Spin-polarized electrons in the n = 2 Landau level at ν = 1/9 with Thomas–Fermi repulsion: bounds in the thermodynamic limit

Spin-polarized electrons are restricted to the n = 2 Landau level of the infinite plane, at filling ν = 1/9. In units of the magnetic length ℓ and e²/ℓ, the potential's Fourier transform is 2πf(q)/q with f = q/(1/2 + q), the level's form factor is F(q) exp(−q²/4) with F = 1 − q² + (1/8) q⁴, and a uniform background cancels the q = 0 term. Bound e, the least energy per particle of a translation-invariant state.

Bounds are rounded outwards (lower ones down, upper ones up). Gaps come from the printed numbers.

A full level has the exchange energy −X, with X = ½∫ f F² exp(−q²/2) dq ≈ 0.208263 (rounded up), and uniform Hartree–Fock has e₀ = −νX ≈ −0.02314. Fourier components b_G of the local filling add Σ b_G² U(G)/(2ν), where U is the direct minus the exchange potential. These periodic states (the crystals are triangular), averaged over translations, bound e from above. Each shows its first shells with |b_G| > 0.002, with U at the unrounded G, and r collects the other shells and the rounding.
Stripes of wave number 1, G ≈ 1.00, 2.00, 3.00: e₀ + (9/2)·[2·0.109²·(−0.142) + 2·0.102²·(−0.075) + 2·0.092²·(−0.078) + r] ≤ −0.056, with r ≈ −0.0012.
Electron crystal, G ≈ 0.90, 1.56, 1.80: e₀ + (9/2)·[6·0.091²·(−0.129) + 6·0.061²·(−0.075) + 6·0.050²·(−0.068) + r] ≤ −0.06856, with r ≈ −0.00099.
Two-electron bubbles, G ≈ 0.63, 1.10, 1.27: e₀ + (9/2)·[6·0.090²·0.033 + 6·0.057²·(−0.138) + 6·0.044²·(−0.115) + r] ≤ −0.040, with r ≈ −0.0015.
Three-electron bubbles, G ≈ 0.52, 0.90, 1.04: e₀ + (9/2)·[6·0.090²·0.184 + 6·0.057²·(−0.129) + 6·0.043²·(−0.142) + r] ≤ −0.007, with r ≈ −0.0014.

The pair projector on relative angular momentum m has the Fourier transform 4π L_m(q²) exp(−q²/2), with Laguerre's L_m. A positive-definite interaction costs at least its Hartree energy less its self-energy, which for that projector is ν − (−1)^m per particle. Pairs with even m don't occur, so their energies can be changed freely, and the others can be lowered. So add any pair energies w_m with w_m ≤ 0 for odd m and P(q) = f F² + 2q Σ w_m L_m(q²) ≥ 0 for q ≥ 0. Then e ≥ −X − (8/9) Σ_even w_m + (10/9) Σ_odd w_m.
With w₀, …, w₆ = −0.08188, −0.00961, −0.04507, −0.01942, −0.05901, −0.01165, 0, Σ w_m L_m(x) = −0.22664 + 0.4523 x − 0.57389 x²/2! + 0.37196 x³/3! − 0.11726 x⁴/4! + 0.01165 x⁵/5!, at x = q². An exact root count shows P ≥ 0, with local minima of 4.1×10⁻⁶ at q ≈ 1.06, 3.2×10⁻⁵ at q ≈ 2.22 and 0.0093 at q ≈ 3.59. So e ≥ −0.208263 + (−8/9)·(−0.18596) + (10/9)·(−0.04068) ≥ −0.08817.
With w₀, …, w₈ = −0.112, −0.0283, −0.0618, −0.0318, −0.0701, −0.0195, −0.0069, −0.0023, 0, Σ w_m L_m(x) = −0.3327 + 0.6827 x − 0.9246 x²/2! + 0.7257 x³/3! − 0.3516 x⁴/4! + 0.1092 x⁵/5! − 0.023 x⁶/6! + 0.0023 x⁷/7!, at x = q². An exact root count shows P ≥ 0, with local minima of 0.00010 at q ≈ 0.99, 0.00046 at q ≈ 1.97, 0.020 at q ≈ 3.08 and 1.5 at q ≈ 4.37. So e ≥ −0.208263 + (−8/9)·(−0.2508) + (10/9)·(−0.0819) ≥ −0.07633.

The table gives nearly the best such bound, with w_m to six places, as more m are used, so its rows are separate certificates that can beat the more coarsely rounded working above. It also describes the dual optimum (uncertified): the rings where P = 0, which carry all its structure factor, and its pairs per particle in each channel, which would be 2/9 without correlations.
m ≤ | e ≥ | gap | first rings, q | pairs, m = 1, 3, … | time
0 | −0.20827 | 308% | – | – | 50 ms
2 | −0.20827 | 308% | – | – | 0.3 s
4 | −0.20827 | 308% | – | – | 0.3 s
6 | −0.08816 | 43% | 1.06, 2.22, 3.60 | 0, 0, 0 | 0.4 s
8 | −0.07610 | 17% | 0.98, 1.97, 3.08 | 0, 0, 0, 0 | 0.3 s
12 | −0.07137 | 6.2% | 0.92, 1.73, 2.58 | 0, 0, 0, 0 | 0.4 s
20 | −0.07092 | 5.2% | 0.90, 1.66, 2.43 | 0, 0, 0, 0 | 0.7 s
32 | −0.07089 | 5.1% | 0.90, 1.64, 2.22 | 0, 0, 0, 0 | 1 s
So −0.07089 ≤ e ≤ −0.06856, with the lower bound from the row m ≤ 32, whose own certificate isn't printed. Gaps are shares of e₀ − (−0.06856) = 0.04542, and include the trial state's error.

Other fillings, with m ≤ 20:
ν | e ≥ | e ≤ | best state tried
1/6 | −0.09167 | −0.08338 | electron crystal
1/4 | −0.11057 | −0.09832 | two-electron bubbles
1/3 | −0.12725 | −0.11139 | two-electron bubbles
2/5 | −0.13982 | −0.12058 | three-electron bubbles
1/2 | −0.15289 | −0.13496 | stripes of wave number 1